A moment bootstrap for the Hubbard model on the Lieb lattice at n = 7/9

Spin-½ electrons move on an infinite two-dimensional lattice with sites A, B and C in each cell. Each cell's bonds, with the far end's cell offset in brackets, are A–B, A–C, B–A(1,0), C–A(0,1). Coordination numbers are 4 for A, and 2 for B and C.

  H = −Σ_bonds t T_ij + Σ_sites U d_i,

with T_ij = Σ_σ (c†_iσ c_jσ + h.c.), n_i = n_i↑ + n_i↓ and d_i = n_i↑ n_i↓. Here t = 1 and U = 6. There are n = 7/9 electrons per site, or 7/3 per cell, and e is the ground-state energy per site. Which families of operators raise the lower bound on e most?

Bounds on e are rounded outwards (lower ones down, upper ones up). Gaps and percentages come from the rounded bounds.

For any operators O_a, the matrix ⟨O_a† O_b⟩ is positive semidefinite. The expectation values (moments) of a ground state averaged over the symmetries of H obey this. So the least energy of all symmetric moments that do, and that have the given density, is a lower bound, which a sum of squares certifies. Sites are named by position, so B10 is site B of cell (1,0). The equations of motion
  [c↑(A11), H] = −[c↑(B01) + c↑(C10) + c↑(B11) + c↑(C11)] + 6 n↓(A11) c↑(A11),
  [c↑(B00), H] = −[c↑(A00) + c↑(A10)] + 6 n↓(B00) c↑(B00)
suggest which O to try.

Positive density matrices on single bonds, kept throughout, give e ≥ −1.5067. At that optimum the amplitudes g = ⟨c†_i↑ c_j↑⟩ around site A have Σg² = 4 × 0.367² ≈ 0.539, above Pauli's limit ⟨n↑⟩(1 − ⟨n↑⟩) = 0.457 × 0.543 ≈ 0.248. Operators are taken from windows: those of radius 0 to 3, counted in bonds, around the site B00 hold 1, 3, 9 and 15 sites. Taking as O every c_i and c†_i in the largest window gives −1.1873. That optimum has Σg² = 4 × 0.240² ≈ 0.230. The site is empty, spin up, spin down or doubly occupied with probabilities 0.191, 0.389, 0.389 and 0.031, for which Cauchy–Schwarz allows 0.389(√0.191 + √0.031)² ≈ 0.146, so no state has these moments. Adding b_iσ = (2n_i,−σ − 1)c_iσ gives −0.9374. With windows of radius 0, 1, 2 and 3 this bound is −1.5067, −1.3338, −0.9561 and −0.9374.

Upper bounds come from trial states. Uncorrelated sites, filled at random so as to minimize just the on-site terms, have energy 0. A Hartree–Fock state in a tripled cell (local spins up to 0.38, a net spin of 0.06 per site, densities that differ by up to 0.36 on equivalent sites) gives e ≤ −0.6341. Separate strips holding 11/12 of the bonds, in matrix-product states of bond dimension 120, give e ≤ −0.7257. A gap is the distance from a lower bound to −0.7257, relative to the energy 0.7257 gained over the uncorrelated sites.

Each round now tries every remaining family and keeps the best. One-site operators fill the window of radius 3, and the others that of radius 2, which has 8 bonds. Here a pair i, j is a bond; a triple i, j, k is any three connected sites; l is two bonds from i; ñ_i = n_i − 1; S is the spin. Adjoints and all spin components are included. The 3-site ρ is the density matrix of the sites A00 B00 C00, A00 B00 A10 and B00 A10 B10. A ground state also has ⟨[H, O]⟩ = 0, which is tried for number-conserving O of low degree whose equation needs no new moments. Trials above a size limit were skipped. Each entry is the rise of the rounded lower bound, in percent of the distance 0.2117 from −0.9374 to the upper bound, and 0 stands for anything under 0.05.
family | new moments at first | round 1 | round 2 | round 3 | round 4 | round 5 | round 6
{n_i, n_i², S_i, c†_i c_j} | 154 | 0.2 | 0 | 0 | 0 | 0 | 0
{c_i c_i, c_i c_j} | 51 | 0 | 0 | 0 | 0 | 0 | 0
ñ_i c_j | 101 | 12.5 | 3.6 | 1.8 | 0.9 | 0.7 | kept
S_i c_j | 122 | 26.7 | kept | kept | kept | kept | kept
c†_i c_j c_j | 101 | 4.6 | 3.3 | 0.4 | 0.1 | 0.3 | 0.3
S_i b_j | 122 | 14.7 | 3.6 | 3.1 | kept | kept | kept
c†_i c_j c_k | 847 | 5.8 | 4.8 | not tried | not tried | not tried | not tried
c_i c_j c_k | 130 | 0 | 0 | 0 | 0 | 0 | 0
ñ_i c_l | 176 | 1.7 | 0.7 | 0.4 | 0.5 | 0.5 | 0.6
S_i c_l | 222 | 18.4 | 8.1 | kept | kept | kept | kept
3-site ρ | 141 | 3.5 | 4.0 | 0.9 | 1.1 | kept | kept
⟨[H, O]⟩ = 0 | 0 | 8.2 | 0.6 | 0.6 | 0.4 | 0.5 | 0.7
Most of what S_i b_j offered in round 1 is also supplied by S_i c_j.

In the ladder each row adds to those above it. The last columns are some uncertified means at one optimum. Sums and limits use their unrounded values.
added | moments | largest matrix | seconds for this solve alone | lower bound | gap | d_i on A | d_i on B and C | T_ij | S_i·S_j | Σg² | its Cauchy–Schwarz limit
bonds only | 14 | 4 | <0.1 | −1.5067 | 108% | 0.133 | 0.046 | 1.469 | −0.333 | 0.539 | 0.225
c_i | 30 | 15 | <0.1 | −1.1873 | 64% | 0.031 | 0.007 | 0.959 | −0.411 | 0.230 | 0.146
b_i | 68 | 30 | <0.1 | −0.9374 | 29% | 0.027 | 0.020 | 0.803 | −0.330 | 0.161 | 0.176
S_i c_j | 190 | 46 | 0.2 | −0.8809 | 21% | 0.053 | 0.020 | 0.802 | −0.137 | 0.161 | 0.199
S_i c_l | 509 | 72 | 0.8 | −0.8638 | 19% | 0.051 | 0.018 | 0.780 | −0.115 | 0.152 | 0.197
S_i b_j | 801 | 88 | 2 | −0.8573 | 18% | 0.056 | 0.019 | 0.785 | −0.117 | 0.154 | 0.200
3-site ρ | 888 | 88 | 2 | −0.8550 | 18% | 0.057 | 0.020 | 0.786 | −0.118 | 0.154 | 0.201
ñ_i c_j | 1094 | 104 | 3 | −0.8535 | 18% | 0.057 | 0.020 | 0.785 | −0.118 | 0.154 | 0.201
⟨[H, O]⟩ = 0 | 1094 | 104 | 3 | −0.8521 | 17% | 0.060 | 0.021 | 0.793 | −0.119 | 0.157 | 0.202
A spin with four neighbours has Σ_j S_i·S_j ≥ −1.5. In the row 'b_i', site A holds a spin with probability 0.643, which allows −0.965, yet the sum is −1.319. The later rows respect this to 0.01 at that site.

From the bound −0.8521 after round 6, leaving out c_i costs 0.0637; b_i costs 0.0608; S_i c_j costs 0.0175; S_i c_l costs 0.0107; S_i b_j costs 0.0066; 3-site ρ costs 0.0027; ñ_i c_j costs 0.0019; ⟨[H, O]⟩ = 0 costs 0.0014.

The gap 0.1264 of the best bound splits among the terms of H by the difference of their uncertified means:
term | coefficient per site | mean in the bound | in the best trial state | part of the gap
d_i on A | 2 | 0.060 | 0.055 | −0.010
d_i on B and C | 4 | 0.021 | 0.022 | 0.004
T_ij | −4/3 | 0.793 | 0.694 | 0.132

Result: −0.8521 ≤ e ≤ −0.7257, a gap of 17%. The best mean-field energy found, −0.6341, is too high by 0.0916 to 0.2180.